Blume–Capel model on the stacked triangular lattice, with J₁, J₂, J₃′ and D

The infinite stacked triangular lattice consists of the integer points (x, y, z), with metric R² = x² + xy + y² + 2z². Each site has a spin S = 0 or ±1, and H = Σ J SᵢSⱼ + Σ D Sᵢ², counting each pair once, with couplings labelled by symmetry class.

class | R² | example | pairs per site
1 | 1 | (0,0,0) to (1,0,0) | 3
2 | 2 | (0,0,0) to (0,0,1) | 1
3′ | 3 | (0,0,0) to (1,1,0), Δz = 0 | 3

Bound the ground-state energy per site, E₀, for (J₁, J₂, J₃′, D) = (6, −1, −1, 5), (−4, 3, 3, 1), (−6, 2, 3, 12) and (4, 2, −1, 2).

With spatial averages Q = ⟨S²⟩ and C = ⟨SᵢSⱼ⟩, the energy per site is E = 3J₁C₁ + J₂C₂ + 3J₃′C₃′ + DQ. An inequality that holds in every state of a small cluster can be averaged over all the cluster's symmetry images. That makes it a linear constraint on these moments in any configuration, periodic or not. Below, a, b, c, … are the values on a cluster's sites, in order, and brackets give the classes of their pairs. Each step adds a constraint that the last optimum violates, and minimizes E again. The steps were picked from a wider search, with the final certificate known.

For (6, −1, −1, 5), E = 5Q + 18C₁ − C₂ − 3C₃′. Term by term, E ≥ −22 at the moments (Q, C₁, C₂, C₃′) = (0, −1, 1, 1).
On the pair a (0,0,0), b (1,1,0) [in class 3′], the integer N = a−b has ⟨N⟩ = 0 and ⟨N²⟩ = 2Q − 2C₃′, so N(N−1) ≥ 0 gives L₁ = Q − C₃′ ≥ 0. It was −1 at the last optimum; now linear programming gives E ≥ −19 at (0, −1, 1, 0).
On (0,0,0), (0,0,1) [in class 2], (a−b)(a−b−1) ≥ 0 gives L₂ = Q − C₂ ≥ 0. It was −1; now E ≥ −18 at (0, −1, 0, 0).
On (0,0,0), (1,0,0) [in class 1], a² + b² + 2ab ≥ 0 in all 3² states, so L₃ = Q + C₁ ≥ 0. It was −1; now E ≥ −17 at (1, −1, 1, 1).
On the equilateral triangle a (0,0,0), b (1,0,0), c (0,1,0) [all pairs in class 1], ab + ac + bc ≥ −1 in all 3³ states, so L₄ = 1 + 3C₁ ≥ 0. It was −2; now E ≥ −17/3 at (1/3, −1/3, 1/3, 1/3).
On the sites of L₄, a² + b² + c² + 2ab + 2ac + 2bc ≥ 0 in all 3³ states, so L₅ = Q + 2C₁ ≥ 0. It was −1/3; now E ≥ −16/3 at (2/3, −1/3, 2/3, 2/3).
The certificate is E + 16/3 = 3L₁ + L₂ + (16/3)L₄ + L₅, in which no term is negative. From above, a search of periodic cells suggests S = −1 where x − y ≡ 0 mod 3; S = +1 for 2; otherwise S = 0 (3-site cell). Per cell SᵢSⱼ sums to −3 over 9, 2 over 3 and 6 over 9 pairs, which matches the optimum, so E₀ = −16/3.
Relative to the ordering energy (a uniformly random configuration’s energy minus this one’s), 10/3 + 16/3 = 26/3, the gap went 192%, 158%, 146%, 135%, 3.8%, 0, and dropping one constraint reopens it to 12% (L₁), 3.8% (L₂), 31% (L₄) or 3.8% (L₅). For general couplings the multipliers are −3J₃′ on L₁, −J₂ on L₂, (3J₁ − 2J₂ − 6J₃′ − 2D)/3 on L₄ and J₂ + 3J₃′ + D on L₅. Varying J₃′ alone, the proof holds for −4/3 ≤ J₃′ ≤ 0. Below −4/3 the structure is beaten by S = −1 where x − y ≡ 0 mod 3; otherwise S = +1 (3-site cell), with moments (1, −1/3, 1, 1).

For (−4, 3, 3, 1), E = Q − 12C₁ + 3C₂ + 9C₃′. With L₁ to L₅, E ≥ −24 at (0, 1, −1, −1).
On the sites of L₃, (a−b)(a−b−1) ≥ 0 gives L₆ = Q − C₁ ≥ 0. It was −1; now E ≥ −23 at (1, 1, −1, −1).
On (0,0,0), (1,0,0), (1,1,0) [ab, bc in class 1; ac in 3′], (2b−a−c)(2b−a−c−1) ≥ 0 gives L₇ = 3Q − 4C₁ + C₃′ ≥ 0. It was −2; now E ≥ −17 at (1, 1/2, −1, −1).
On the sites of L₇, −ab + ac − bc ≥ −1 in all 3³ states, so L₈ = 1 − 2C₁ + C₃′ ≥ 0. It was −1; now E ≥ −35/3 at (1/3, 0, −1, −1).
On the sites of L₂, a² + b² + 2ab ≥ 0 in all 3² states, so L₉ = Q + C₂ ≥ 0. It was −2/3; now E ≥ −11 at (1, 0, −1, −1).
On (2,0,0), (0,1,0), (1,2,0) [all pairs in class 3′], ab + ac + bc ≥ −1 in all 3³ states, so L₁₀ = 1 + 3C₃′ ≥ 0. It was −2; now E ≥ −9 at (1, 1/3, −1, −1/3).
The certificate is E + 9 = 6L₈ + L₉ + L₁₀ + 2(1 + C₂). Take S = −1 where y + 2z ≡ 0, 1 mod 4; otherwise S = +1 (4-site cell). Per cell SᵢSⱼ sums to 4 over 12, −4 over 4 and −4 over 12 pairs, which matches the optimum, so E₀ = −9.
Relative to the ordering energy, 2/3 + 9 = 29/3, the gap went 155%, 145%, 83%, 28%, 21%, 0, and dropping one constraint reopens it to 41% (L₈), 4.6% (L₉) or 21% (L₁₀). As C₁ = 1/3 − (1/2)L₈ + (1/6)L₁₀, any configuration within ε of E₀ has 1/3 − (1/12)ε ≤ C₁ ≤ 1/3 + (1/6)ε.

For (−6, 2, 3, 12), E = 12Q − 18C₁ + 2C₂ + 9C₃′. With L₁ to L₁₀, E ≥ −31/9 at (5/9, 1/3, −5/9, −1/3).
On the centred triangle a (1,−1,0), b (−1,0,0), c (0,0,0), d (0,1,0), add these lines, whose means follow the arrows:
  2c² + a² + b² + d² → 5Q
  −3(ac + bc + cd) → −9C₁
  2(ab + ad + bd) → 6C₃′
Over 3⁴ states the least sum is 0, so L₁₁ = 5Q − 9C₁ + 6C₃′ ≥ 0. It was −20/9; now E ≥ −21/19 at (15/19, 13/19, −15/19, 7/19).
On the rhombus a (0,0,0), b (1,0,0), c (0,1,0), d (1,1,0), add:
  2(a² + d²) + b² + c² → 6Q
  2bc − 3(ab + ac + bd + cd) → −10C₁
  4ad → 4C₃′
Over 3⁴ states the least sum is 0, so L₁₂ = 3Q − 5C₁ + 2C₃′ ≥ 0. It was −6/19; now E ≥ −3/7 at (6/7, 4/7, −6/7, 1/7).
On the centred triangle a (1,−1,0), b (−1,0,0), c (0,0,0), d (0,1,0) [ac, bc, cd in 1; ab, ad, bd in 3′], 2c² + ab − 2ac + ad − 2bc + bd − 2cd ≥ −1 in all 3⁴ states, so L₁₃ = 1 + 2Q − 6C₁ + 3C₃′ ≥ 0. It was −2/7; now E ≥ −1/3 at (2/3, 4/9, −2/3, 1/9).
The certificate is E + 1/3 = 2L₉ + (2/3)L₁₁ + 2L₁₂ + (1/3)L₁₃. Take S = −1 where y + 3z ≡ 0, 1 mod 6; S = +1 for 3, 4; otherwise S = 0 (6-site cell). Per cell SᵢSⱼ sums to 8 over 18, −4 over 6 and 2 over 18 pairs, which matches the optimum, so E₀ = −1/3.
Relative to the ordering energy, 8 + 1/3 = 25/3, the gap went 37%, 9.3%, 1.1%, 0, and dropping one constraint reopens it to 20% (L₉), 8.0% (L₁₁), 5.3% (L₁₂) or 1.1% (L₁₃). For general couplings the multipliers are J₂ on L₉, (5J₁ − J₂ + 8J₃′ + D)/6 on L₁₁, (D − J₁ − J₂ − 4J₃′)/2 on L₁₂ and (2J₂ − 4J₁ − J₃′ − 2D)/3 on L₁₃. Varying J₃′ alone, the proof holds for 5/2 ≤ J₃′ ≤ 4. Below 5/2 the structure is beaten by S = −1 where z ≡ 0 mod 2; otherwise S = +1 (2-site cell), with moments (1, 1, −1, 1). Above 4 it is beaten by S = −1 where y + 2z ≡ 0, 1 mod 4; otherwise S = +1 (4-site cell), with moments (1, 1/3, −1, −1/3).

For (4, 2, −1, 2), E = 2Q + 12C₁ + 2C₂ − 3C₃′. With L₁ to L₁₃, E ≥ −7 at (1, −1/3, −1, 1).
The certificate is E + 7 = 2L₁ + 4L₄ + 2(1 + C₂) + (1 − C₃′). Take S = −1 where 2x − 2y + 3z ≡ 0, 1, 2 mod 6; otherwise S = +1 (6-site cell). Per cell SᵢSⱼ sums to −6 over 18, −6 over 6 and 18 over 18 pairs, which matches the optimum, so E₀ = −7.
Relative to the ordering energy, 4/3 + 7 = 25/3, dropping one constraint reopens the gap to 24% (L₄). Dropping just L₁ costs nothing. The simpler choice of S = −1 where x − y ≡ 0 mod 3; S = +1 for 2; otherwise S = 0 (3-site cell) has moments (2/3, −1/3, 2/3, 2/3), so the certificate's nonzero terms are 1 + C₂ = 5/3 and 1 − C₃′ = 1/3, and it lies 2·(5/3) + 1/3 = 11/3 above the lower bound.

The searches whose results were kept took 0.4 s.